Lehmann's bounds on two ¹Σ⁺ levels of Be₂Li⁹⁺ (line, R = 0.5 bohr)

Two electrons move in the continuum around fixed nuclei: Be(1), Be(2) and Li lie on a line in that order, with spacing R, where R = 0.5. In atomic units Ĥ = h₁ + h₂ + 1/r₁₂, with h = −∇²/2 − 4/r_Be(1) − 4/r_Be(2) − 3/r_Li. Energies omit the nuclear repulsion, 12/0.5 + 16/0.5 + 12/1 = 68. The point group is C∞v, of whose rotations about the z axis only multiples of 45° are used to sort the states. In the sector ¹Σ⁺ (totally symmetric), the levels are E₀ ≤ E₁ ≤ …, with each multiplet counted once. Enclose the lowest few together.

Energy bounds are rounded outwards (lower ones and ρ down, upper ones up), and certified gaps are rounded up. The height above E₀ and its percentage come from the printed bounds.

The states of h below −2.89 are counted by the eigenvalues above 1 of its Birman–Schwinger kernel. Expanding that in 1950 Sturmians, with a bound on the rest, shows that eigenvalue number 31 is at most 0.956, so there are only 30: 10×σ + 6×π + 3×δ + φ. Gaussian orbitals |i⟩ approximate those, and 5×σ + 3×π + δ more allow for correlation. Bounds on their residuals prove h ≥ Σ eᵢ|i⟩⟨i| − 2.89(1 − P), where P projects on all 43. These are the main ones used below, with their radius about the centre of charge, their mean inverse distance from each kind of centre (which shows where they sit) and their e:

orbital | √⟨r²⟩ | ⟨1/r_Be(1)⟩ | ⟨1/r_Be(2)⟩ | ⟨1/r_Li⟩ | e
1σ | 0.395 | 2.67 | 3.99 | 1.84 | −22.371
2σ | 0.583 | 3.08 | 2.21 | 2.29 | −16.207
3σ | 0.760 | 1.73 | 2.39 | 2.43 | −10.877
4σ | 1.0 | 1.38 | 1.25 | 1.22 | −7.885
5σ | 1.3 | 1.16 | 1.03 | 0.99 | −6.522
6σ | 1.6 | 0.78 | 1.02 | 0.94 | −5.122

Without repulsion a configuration has its bare energy, the sum of its e. A state with an electron outside P is only known to lie above −22.371 − 2.89 = −25.261, a ceiling on every bound from these orbitals. Bazley's projection restores part of the repulsion: by Cauchy–Schwarz, 1/r₁₂ is at least the operator that is (Q r₁₂ Q)⁻¹ on a set Q of configurations and 0 elsewhere, so that replacement lowers every level.

Alone in Q, a configuration is lifted by 1/⟨r₁₂⟩, which is less than its true ⟨1/r₁₂⟩, while the others stay at their bare energies. The lowest few are:

sector | configuration | bare | ⟨r₁₂⟩ | bare + 1/⟨r₁₂⟩ | ⟨1/r₁₂⟩
¹Σ⁺ | (1σ)² | −22.371 − 22.371 = −44.742 | 0.5016 | −42.75 | 2.65
¹Σ⁺ | 1σ 2σ | −22.371 − 16.207 = −38.578 | 0.5221 | −36.66 | 2.54
¹Σ⁺ | 1σ 3σ | −22.371 − 10.877 = −33.248 | 0.7659 | −31.94 | 2.04
¹Σ⁺ | (2σ)² | −16.207 − 16.207 = −32.414 | 0.7309 | −31.05 | 2.01
¹Σ⁺ | 1σ 4σ | −22.371 − 7.885 = −30.256 | 1.001 | −29.26 | 1.27
¹Σ⁺ | 1σ 5σ | −22.371 − 6.522 = −28.893 | 1.267 | −28.10 | 1.05
¹Σ⁺ | 1σ 6σ | −22.371 − 5.122 = −27.493 | 1.588 | −26.86 | 0.888

That projection supplies a ρ ≤ Eₙ. Take the lowest n Ritz functions ψ of K correlated Gaussians, with upper bounds λ and residuals r = (Ĥ − λ)ψ. If their matrix of (Ĥ − x)(Ĥ − ρ) has k negative eigenvalues, then at least k levels lie between x and ρ, so Eₙ₋ₖ > x. That is Lehmann's bound. Even with half its kinetic energy, h is certified to stay above −32. So with T the electrons' kinetic energy and any s > 0, Ĥ + c ≥ (T + s)/2 for c = 64 + s/2. Dividing the product by Ĥ + c gives a weighted bound, in which (ρ + c)μ takes the place of ‖r‖² when x is near λ, for a certified μ ≥ 2⟨r|(T + s)⁻¹|r⟩. For comparison, "one by one" estimates the gap from applying that to single functions from the top down, each taking as its ρ the better of the result for the level above and Bazley's bound on it.

¹Σ⁺ has 15·16/2 (σ⊗σ) + 9·10/2 (π⊗π) + 4·5/2 (δ⊗δ) + 1·2/2 (φ⊗φ) = 176 configurations. With Q made from the lowest orbitals:

orbitals | size of Q | E₀ ≥ | E₁ ≥ | E₂ ≥
1 | 1 | −42.749 | −38.578 | −33.248
2 | 3 | −42.679 | −36.663 | −33.248
3 | 6 | −42.590 | −36.627 | −31.839
5 | 7 | −42.572 | −36.627 | −31.839
8 | 13 | −42.558 | −36.587 | −31.836
13 | 22 | −42.543 | −36.539 | −31.826
18 | 47 | −42.524 | −36.526 | −31.773
30 | 83 | −42.511 | −36.508 | −31.754
36 | 121 | −42.480 | −36.417 | −31.720
43 | 176 | −42.352 | −36.303 | −31.567

Take n = 2, ρ = −31.57, s = 10 and c = 69. In brackets is each Ritz value's gap to its weighted lower bound, with both rounded outwards:

K | λ₀ | λ₁ | seconds
8 | −41.805 (2.835) | −35.636 (6.679) | 0.2
16 | −42.070 (0.862) | −36.001 (2.275) | 0.4
32 | −42.163 (0.209) | −36.104 (0.609) | 0.9
64 | −42.183 (0.031) | −36.133 (0.107) | 2.5
128 | −42.1865 (0.0033) | −36.137 (0.012) | 7.9
256 | −42.18685 (0.00030) | −36.1383 (0.0011) | 30

At K = 256, the certified gaps compare with the estimates from the matrix's diagonal alone:

level | ‖r‖²/(ρ − λ) | unweighted gap | μ(ρ + c)/(ρ − λ) | weighted gap | one by one
E₀ | 4.62/10.61685 ≈ 0.44 | 0.44 | 8.30×10⁻⁵·37.43/10.61685 ≈ 0.00029 | 0.00030 | 0.00045
E₁ | 4.45/4.5683 ≈ 0.97 | 0.98 | 0.000129·37.43/4.5683 ≈ 0.0011 | 0.0011 | 0.0011

level | leading configurations (uncertified) | best enclosure | height above E₀
E₀ | (1σ)² 99% | [−42.18715, −42.18685] | —
E₁ | 1σ 2σ 99% | [−36.1394, −36.1383] | [6.04745, 6.04885] (±0.012%)